Pairing of 32 active nucleons in orbits of a spherical Nilsson potential: quasi-spin bounds

Above a frozen core, the model keeps four levels (0h9/2, 0i13/2, 1f7/2, 1f5/2) at ε = 0, 0.8, 0.9, 4.2 MeV, with room for 5, 7, 4, 3 time-reversed pairs. Of the 32 nucleons, one in 0i13/2 and one in 1f5/2 stay unpaired (seniority 2), and their fixed energy 5 is left out. With p_j pairs in level j, and S₊ = Σ S_j₊ creating a pair in any state,
H = 1.6 p₂ + 1.8 p₃ + 8.4 p₄ − G S₊S₋, G = 0.4 MeV.
Bound the lowest energy E in this sector.

Bounds are rounded outwards (lower ones down, upper ones up), and the terms that go into them to the safe side. Gaps come from the printed numbers, unless stated otherwise.

Blocking leaves Ω = 5, 6, 4, 2 places for 15 pairs. The levels are quasi-spins 5/2, 3, 2, 1, with S_j₊S_j₋ = p_j(Ω_j − p_j + 1). The Fermi sea p = (5, 6, 4, 0) gives E ≤ 16.8 − 0.4·(5·1 + 6·1 + 4·1) = 10.8. The total quasi-spin is ≤ 17/2, so its Casimir gives S₊S₋ ≤ 15·3 = 45 and E ≥ 16.8 − 0.4·45 = −1.2. The state φ that attains 45 fills each level to 15/17, and has energy (15/17)·33.6 − 18 ≤ 11.648.

Schur complement. The state φ draws 15 of 17 places without replacement, so its energy variance is (15·2/16)·[169.44/17 − (33.6/17)²] ≤ 11.3637. Orthogonal to φ the quasi-spin is ≤ 15/2, so S₊S₋ ≤ 14·2 and H ≥ 16.8 − 0.4·28 = 5.6. With φ's energy rounded down, the lower root of (11.647 − E)(5.6 − E) = 11.3637 gives E ≥ 4.095.

Hole pairs as bosons. The full levels have Σ 2ε_jΩ_j = 33.6, and S₊S₋ = S₋S₊ + 13. Since Ω_j − p_j ≥ S_j₋S_j₊/Ω_j, Cauchy–Schwarz shows that each of the 2 missing pairs takes away at most z, for any z > 8.4 with G Σ Ω_j/(z − 2ε_j) ≤ 1. At z = 10.6035 that sum is 0.4·(5/10.6035 + 6/9.0035 + 4/8.8035 + 2/2.2035) < 1, so E ≥ 33.6 − 5.2 − 2·10.6035 ≥ 7.193.

Barta. No off-diagonal element of H is positive, so E is at least the least local energy Hψ/ψ of any ψ > 0. With the amplitude Π x_j^p_j on each placement of the 15 pairs, Hψ/ψ = Σ 2ε_j p_j − G[15 + (Σ p_j/x_j)(Σ (Ω_j − p_j) x_j)]. For x = 1, 0.849, 0.83, 0.208, the five lowest of the 10 fillings p and the highest are
(5, 6, 4, 0): 16.8 − 0.4·(15 + 16.8865·0.416) ≥ 7.990
(3, 6, 4, 2): 33.6 − 0.4·(15 + 24.5018·2) ≥ 7.998
(5, 4, 4, 2): 30.4 − 0.4·(15 + 24.1461·1.698) ≥ 7.999
(5, 5, 3, 2): 30.2 − 0.4·(15 + 24.1192·1.679) ≥ 8.001
(5, 6, 2, 2): 30 − 0.4·(15 + 24.0922·1.66) ≥ 8.002
(4, 6, 4, 1): 25.2 − 0.4·(15 + 20.6942·1.208) ≥ 9.200
So E ≥ 7.990.

Two-level pieces. Write H as a sum of three pieces, each with one step of the spectrum and a share of G, so that E is at least the sum of their minima. With q pairs above level k, a piece is tridiagonal in q, for two quasi-spins that Perron–Frobenius makes maximal.
k | piece | quasi-spins | q | lowest ≥
1 | 1.6 q − 0.004 S₊S₋ | 5/2, 6 | 10 to 12 | 15.8589
2 | 0.2 q − 0.008 S₊S₋ | 11/2, 3 | 4 to 6 | 0.5734
3 | 6.6 q − 0.388 S₊S₋ | 15/2, 1 | 0 to 2 | −8.3345
Piece 1 has diagonal (15.86, 17.48, 19.116) and off-diagonal −0.004·(√110, √96). Shifted by −15.8589, its pivots are 0.00110, 0.0211, 3.2 > 0.
Piece 2 has diagonal (0.616, 0.76, 0.936) and off-diagonal −0.008·(√110, √120). Shifted by −0.5734, its pivots are 0.0426, 0.0213, 0.0027 > 0.
Piece 3 has diagonal (−5.82, −5.04, −2.708) and off-diagonal −0.388·(√30, √56). Shifted by 8.3345, its pivots are 2.51, 1.50, 0.00015 > 0.
Summing all three, E ≥ 8.097.

The projected BCS state (S₁₊ + 0.83 S₂₊ + 0.81 S₃₊ + 0.19 S₄₊)¹⁵|blocked⟩/15! has a squared norm of about 0.0528, the t¹⁵ coefficient of (1 + t)⁵ (1 + 0.6889 t)⁶ (1 + 0.6561 t)⁴ (1 + 0.0361 t)². It has ⟨p⟩ ≈ 4.82, 5.69, 3.78, 0.714 and, from unrounded values, Σ 2ε_j⟨p_j⟩ ≤ 21.90418 and ⟨S₊S₋⟩ ≥ 33.42468, so E ≤ 21.90418 − 0.4·33.42468 ≤ 8.5344. Barta's least and greatest local energies Hψ/ψ for a converged ψ > 0 (10 components, 10 ms) give 8.5034 ≤ E ≤ 8.5035, with ⟨p⟩ ≈ 4.83, 5.70, 3.79, 0.681. That upper bound is a gain of 2.2965 MeV on the sea, of which this projected state misses 1.3%.

The column G = 0.4 gives the gap from each lower bound above to 8.5035, as a share of that gain. The other two use their own gains, and retuned, unrounded bounds.
method | G = 0.1 | G = 0.4 | G = 1.6 | time
Casimir | 5604% | 423% | 35% | <1 ms
Schur | 4160% | 192% | 0.74% | <1 ms
bosons | 4.8% | 57% | 9.1% | 70 ms
Barta | 92% | 22% | 0.14% | 20 ms
two-level pieces | 12% | 18% | 0.56% | 60 ms